Choosing moments to bound the energy of a C₈H₆ dication with one triangle and one square in the Hubbard model

The neutral parent is C₈H₆, with the SMILES C=C1C=C1C1=CC=C1. Its eight carbons, numbered in that order, have one π orbital each, and the nine bonds are 1–2–…–8, 2–4 and 5–8. The Hamiltonian is H = −t Σ hᵢⱼ + U Σ nᵢ↑nᵢ↓, where hᵢⱼ = Σσ (c†ᵢσ cⱼσ + h.c.) hops along a bond. Here t = 1 and U = 1.5, so energies are in units of t.

E₀ is the lowest energy of this finite lattice model with six π electrons. Which of 12 families of constraints raise a lower bound on it most cheaply?

Bounds are rounded outwards (lower ones down, upper ones up), and in the table of candidates, shares between 1.5% and 2% are rounded down. Unless stated otherwise, gaps and percentages come from the printed numbers.

The Hückel levels are −2.447, −1.871, −0.480, 0 (twice), 1.119, 1.476 and 2.203, so six free electrons close a shell below a gap of 0.480, at a total of −9.60. With the interaction, the best determinant found, which breaks spin symmetry with |n↑ − n↓| up to 0.59, gives E₀ ≤ −7.8570, and a Lanczos vector of spin 0 over 3136 determinants gives E₀ ≤ −8.1091. Their difference, 0.2521, serves as the correlation energy.

A ground state makes the matrix ⟨A†B⟩ positive semidefinite for A, B in any list of operators, and has ⟨A†(Σnᵢ − 6)⟩ = 0, so the least ⟨H⟩ under these conditions is a lower bound. The first list has 1, cᵢσ, nᵢ, nᵢ↑nᵢ↓, cᵢ↑cᵢ↓, the spins Sᵢ and their adjoints. Averaging over spin rotations and the symmetry (6↔8) leaves 167 unknown moments, and the bound is −9.5957, which up to rounding is no better than dropping the interaction. No state has the optimal moments found. They make atom 1 empty, single and double with probabilities p₀ = 0.000, p₁ = 1.000 and p₂ = 0.000, for which Cauchy–Schwarz limits |⟨h₁₂⟩| to √(8p₁)(√p₀ + √p₂) = 0.00, yet they have 1.47.

At atom 2 the equations of motion are
  [c₂↑, H] = −c₁↑ − c₃↑ − c₄↑ + 1.5n₂↓c₂↑,
  [n₂↓c₂↑, H] = 1.5n₂↓c₂↑ − (n₂↓c₁↑ − S⁻₂c₁↓ + c†₁↓c₂↑c₂↓) − (n₂↓c₃↑ − S⁻₂c₃↓ + c†₃↓c₂↑c₂↓) − (n₂↓c₄↑ − S⁻₂c₄↓ + c†₄↓c₂↑c₂↓).
They suggest some of these 12 candidates, each taken together with adjoints, spin-rotated images and i ↔ j:
- Hubbard operators: nᵢ↓cᵢ↑ on the 8 atoms
- bond hops: c†ᵢσ cⱼσ′ on the 9 bonds
- bond pairs: cᵢσ cⱼσ′ on the 9 bonds
- spin-dressed electrons: Sᶻᵢcⱼ↑ + S⁻ᵢcⱼ↓ on the 9 bonds
- charge-dressed electrons: nᵢcⱼ↑ on the 9 bonds
- pair-dressed holes: c†ⱼ↓cᵢ↑cᵢ↓ on the 9 bonds
- exchange operators: Sᵢ·Sⱼ on the 9 bonds
- spin twists: Sᵢ×Sⱼ on the 9 bonds
- distant pair dressings: c†ₖ↓cᵢ↑cᵢ↓ on the 8 pairs i, k two bonds apart
- distant pairs: cᵢσ cₖσ′ on the 8 pairs i, k two bonds apart
- three-site operators: the spin-½ parts of c†cc, one factor per atom, on the 11 connected triples
- three-site density matrices: ρ ⪰ 0 on the 11 connected triples

Each round tries every candidate left. The table gives the share of the remaining gap that it closes, and in brackets the moments that it adds. Of those that close at least 2% and a third of the round's largest share, the best per added moment is kept. A row ends when its family is kept. We stop after six rounds. Figures for sets whose bounds aren't printed use unrounded values.

candidate | round 1 | round 2 | round 3 | round 4 | round 5 | round 6
Hubbard operators | 76% (65)
bond hops | 58% (203) | 9% (189) | 5% (161) | 5% (111) | 5% (107) | 1.8% (107)
bond pairs | 21% (99) | 0% (85) | 0% (74) | 3% (46) | 10% (36) | 5% (36)
spin-dressed electrons | 0% (180) | 61% (227)
charge-dressed electrons | 25% (178) | 23% (225) | 25% (331) | 18% (235) | 25% (346) | 32% (425)
pair-dressed holes | 45% (164) | 11% (224) | 15% (328) | 20% (233) | 31% (339)
exchange operators | 0% (95) | 0% (95) | 0% (92) | 0% (53) | 0% (53) | 0% (53)
spin twists | 0% (24) | 0% (24) | 0% (24) | 0% (13) | 0% (13) | 0% (13)
distant pair dressings | 8% (144) | 22% (199) | 15% (318) | 24% (276)
distant pairs | <0.1% (89) | 0.2% (76) | 3% (76) | <0.1% (68) | 2% (46) | 1% (38)
three-site operators | 0% (1019) | 25% (1254) | 57% (1604) | 59% (1424) | 64% (1727) | 79% (1885)
three-site density matrices | 63% (601) | 51% (560) | 36% (465)

round | added | moments | largest block | seconds for the kept set | E₀ ≥ | gap/correlation energy
1 | Hubbard operators | 232 | 14 | 0.08 | −8.4683 | 142%
2 | spin-dressed electrons | 459 | 28 | 0.3 | −8.2497 | 56%
3 | three-site density matrices | 924 | 28 | 1.4 | −8.1995 | 36%
4 | distant pair dressings | 1200 | 41 | 2.1 | −8.1779 | 27%
5 | pair-dressed holes | 1539 | 55 | 4.6 | −8.1565 | 19%
6 | charge-dressed electrons | 1964 | 69 | 8.6 | −8.1414 | 13%

The spin-dressed electrons work together with the Hubbard operators: they raise the bound by under 0.001 in round 1, but by 0.2186 in round 2. Once the Hubbard operators are in, the gain from three-site density matrices falls from 0.941 to 0.182. Leaving one family out of the final set multiplies its gap by 2.6 (Hubbard operators), 2.1 (spin-dressed electrons), 1.69 (three-site density matrices), 1.62 (distant pair dressings), 1.59 (pair-dressed holes) and 1.47 (charge-dressed electrons).

Here are some uncertified moments of the optima found, beside the symmetry-averaged trial state's. Spin correlations are left out where the energy needn't fix them yet.

moment | round 1 | round 2 | round 6 | trial state
⟨n₁⟩ | 0.858 | 0.866 | 0.893 | 0.920
⟨n₂⟩ | 0.795 | 0.829 | 0.846 | 0.863
⟨n₃⟩ | 0.662 | 0.618 | 0.618 | 0.618
⟨n₄⟩ | 0.769 | 0.799 | 0.822 | 0.835
⟨n₅⟩ | 0.798 | 0.823 | 0.865 | 0.867
⟨n₆⟩ | 0.678 | 0.639 | 0.561 | 0.534
⟨n₇⟩ | 0.763 | 0.787 | 0.832 | 0.830
⟨n₁↑n₁↓⟩ | 0.033 | 0.066 | 0.091 | 0.108
⟨n₂↑n₂↓⟩ | 0.111 | 0.131 | 0.143 | 0.150
⟨n₃↑n₃↓⟩ | 0.048 | 0.060 | 0.066 | 0.067
⟨n₄↑n₄↓⟩ | 0.093 | 0.116 | 0.134 | 0.140
⟨n₅↑n₅↓⟩ | 0.066 | 0.103 | 0.126 | 0.136
⟨n₆↑n₆↓⟩ | 0.038 | 0.045 | 0.045 | 0.042
⟨n₇↑n₇↓⟩ | 0.053 | 0.083 | 0.106 | 0.115
⟨h₁₂⟩ | 1.191 | 1.190 | 1.231 | 1.277
⟨h₂₃⟩ | 1.091 | 1.147 | 1.132 | 1.123
⟨h₂₄⟩ | 0.893 | 0.853 | 0.814 | 0.779
⟨h₃₄⟩ | 1.228 | 1.217 | 1.232 | 1.252
⟨h₄₅⟩ | 0.908 | 0.977 | 1.044 | 1.057
⟨h₅₆⟩ | 0.882 | 0.865 | 0.844 | 0.832
⟨h₆₇⟩ | 1.057 | 1.054 | 1.067 | 1.080
⟨S₁·S₂⟩ | – | −0.194 | −0.207 | −0.225
⟨S₂·S₃⟩ | – | −0.156 | −0.148 | −0.146
⟨S₂·S₄⟩ | – | −0.070 | −0.070 | −0.062
⟨S₃·S₄⟩ | – | −0.176 | −0.180 | −0.182
⟨S₄·S₅⟩ | – | −0.105 | −0.130 | −0.137
⟨S₅·S₆⟩ | – | −0.100 | −0.090 | −0.079

With the multipliers checked in interval arithmetic, the families kept give −8.1414 ≤ E₀ ≤ −8.1091. For other values of U, here is the bracket with the first list and Hubbard operators, and the share of it that one more family closes.

U | 1 | 2 | 4 | 8 | 16
E₀ ≤ | −8.539 | −7.735 | −6.672 | −5.649 | −4.937
E₀ ≥ | −8.734 | −8.249 | −7.642 | −7.075 | −6.647
bond hops | 12% | 8% | 8% | 12% | 12%
bond pairs | 0% | 0% | 0% | 0% | <0.1%
spin-dressed electrons | 63% | 57% | 53% | 56% | 58%
charge-dressed electrons | 27% | 21% | 22% | 30% | 38%
pair-dressed holes | 12% | 10% | 11% | 11% | 6%
exchange operators | 0% | 0% | 0% | 0% | 0%
spin twists | 0% | 0% | 0% | 0% | 0%
distant pair dressings | 23% | 20% | 17% | 13% | 6%
distant pairs | 0% | 0.4% | 0.1% | 0% | 0%
three-site operators | 27% | 24% | 22% | 19% | 15%
three-site density matrices | 46% | 52% | 55% | 58% | 63%